The number of promoted electrons in CBr₂ from density matrices under an energy cap

CBr₂ lies in the yz plane, with z pointing from C along the bisector of its two equal bonds. It has C–Br = 1.90 Å and ∠BrCBr = 111°. Ĥ is the Coulomb Hamiltonian of 10 electrons (66 more are frozen) in 8 orbitals: 14a₁² 5b₁² 5a₂² 13b₂² 15a₁² of Hartree–Fock (RHF) in cc-pVDZ, and the 3 virtual combinations closest to the STO-3G space. Its rounded integrals define a finite-basis problem, not the continuum one. Energies are in mEh, with totals counted from E(RHF) = −5182.520 Eh. The Fock levels are 14a₁ −527 (69% on Br), 5b₁ −495 (85% on Br), 5a₂ −437 (100% on Br), 13b₂ −422 (99% on Br), 15a₁ −382 (55% on Br), 6b₁ 93 (86% on C), 16a₁ 217 (52% on C) and 14b₂ 291 (61% on C). Percentages are uncertified weights of orbitals on sets of like atoms and, below, of vectors in excitations i → a of the RHF determinant (only the largest are listed).

ψ is the lowest of 318 ¹A₁ states (in C₂v), and A is the number of promoted electrons, the total occupation of the orbitals that RHF leaves empty. Operators are projected on these states. Enclose ⟨A⟩ in ψ by semidefinite programs over the 319 elements of the one- and two-electron density matrices, given the electron number N, the spin S and an upper bound U on the energy. Bounds are rounded outwards. Widths are taken from the printed bounds; other table entries, intermediate steps and diagnostics use unrounded values.

The one-electron matrix of A has the rounded eigenvalues 0 (×5), 1 (×3). Filling the unrounded ones from either end with 5 pairs gives A₋ = 0 ≤ A ≤ A₊ = 6. Every state has ⟨O†O⟩ ≥ 0 for O ~ aa (D), a†a† (Q) and a†a (G), and ⟨O†O + OO†⟩ ≥ 0 for aaa (T1) and a†aa (T2). For O ~ a†a that keep its spin and spatial symmetry, the eigenstate ψ also obeys 5 Brillouin equations ⟨[Ĥ, O]⟩ = 0 (B) and, being the lowest, stability, ⟨[O†, [Ĥ, O]]⟩ ≥ 0 (St). So ⟨A⟩ lies between the extremes of A over all density matrices that pass these tests and have ⟨Ĥ⟩ ≤ U; no gap is needed. With U = −27.35, from full CI, verified dual solutions give these intervals, whose widths are in units of 0.0906, the distance from RHF's 0 to the uncertified true 0.0906:
conditions | largest block | seconds | energy ≥ | ⟨A⟩ | width
D and occupations ≤ 2 | 13 | 0.42 | −3873 | [A₋, A₊] | 66
DQ | 13 | 0.57 | −114 | [0.00, 1.93] | 21
DQG | 18 | 1.1 | −30.1 | [0.04, 0.19] | 1.7
DQG + B | 18 | 1.1 | −30.1 | [0.05, 0.18] | 1.4
DQG + T1 + T2 | 132 | 27 | −27.48 | [0.079, 0.106] | 0.30
DQG + T1 + T2 + B | 132 | 28 | −27.48 | [0.079, 0.105] | 0.29

B removes 13% of the DQG width. It cannot raise the energy bound, since the relaxed set is closed under orbital rotations. T1 and T2 take the distance from that bound to U from 2.75 to 0.13, for which a square-root law predicts a width of 0.15×√(0.13/2.75) ≈ 0.033; it is 0.027. Keeping occupations between 0 and 2, DQG + B gives [0.04, 0.23] without D, [0.03, 0.32] without Q and [0.01, 1.92] without G.

On states of this N and S, with the squares O†O sorted by O's spin, the DQG certificates read, with rounded multipliers, A − 0.04 ⪰ 0.00829(U − Ĥ) + squares, whose mean in ψ includes 43% from singlet G, 21% from triplet G and 18% from singlet Q; and 0.19 − A ⪰ 0.0166(U − Ĥ) + squares, whose mean in ψ includes 45% from singlet G, 28% from singlet Q and 10% from triplet G. DQG's extreme one-electron density matrices (uncertified) differ most in:
element | of A | at the minimum | in ψ | at the maximum
5b₁–6b₁ | 0 | 0.060 | 0.101 | 0.150
6b₁ | 1 | 0.026 | 0.053 | 0.112
15a₁–16a₁ | 0 | 0.038 | 0.072 | 0.118
15a₁ | 0 | 1.981 | 1.962 | 1.920
The minimum has |⟨[Ĥ, O]⟩| = 14 for the rotation of 5b₁ into 6b₁, and a violated doublet T2 condition, led by a†(14b₂) a(14b₂) a(15a₁). The maximum has |⟨[Ĥ, O]⟩| = 18 for the rotation of 5b₁ into 6b₁, and a violated doublet T2 condition, led by a†(14b₂) a(16a₁) a(15a₁).

Looser caps give these intervals, beside the extremes over genuine states under the same cap:
cap U | all ¹A₁ states (uncertified) | DQG | DQG + B | DQG + B + St
none | – | [A₋, A₊] | [A₋, 5.99] | [A₋, 4.83]
0 (RHF) | [0.00, 0.40] | [A₋, 0.46] | [A₋, 0.44] | [A₋, 0.44]
−26.0 (CISD) | [0.053, 0.140] | [0.03, 0.21] | [0.04, 0.20] | [0.04, 0.20]
−27.35 (full CI) | [0.0877, 0.0935] | [0.04, 0.19] | [0.05, 0.18] | [0.05, 0.18]

With no cap, B and St leave 80% of DQG's interval, and B alone 99.8%. Every other configuration has A ≥ 1, so the RHF determinant has a weight of at least 0.895 in ψ.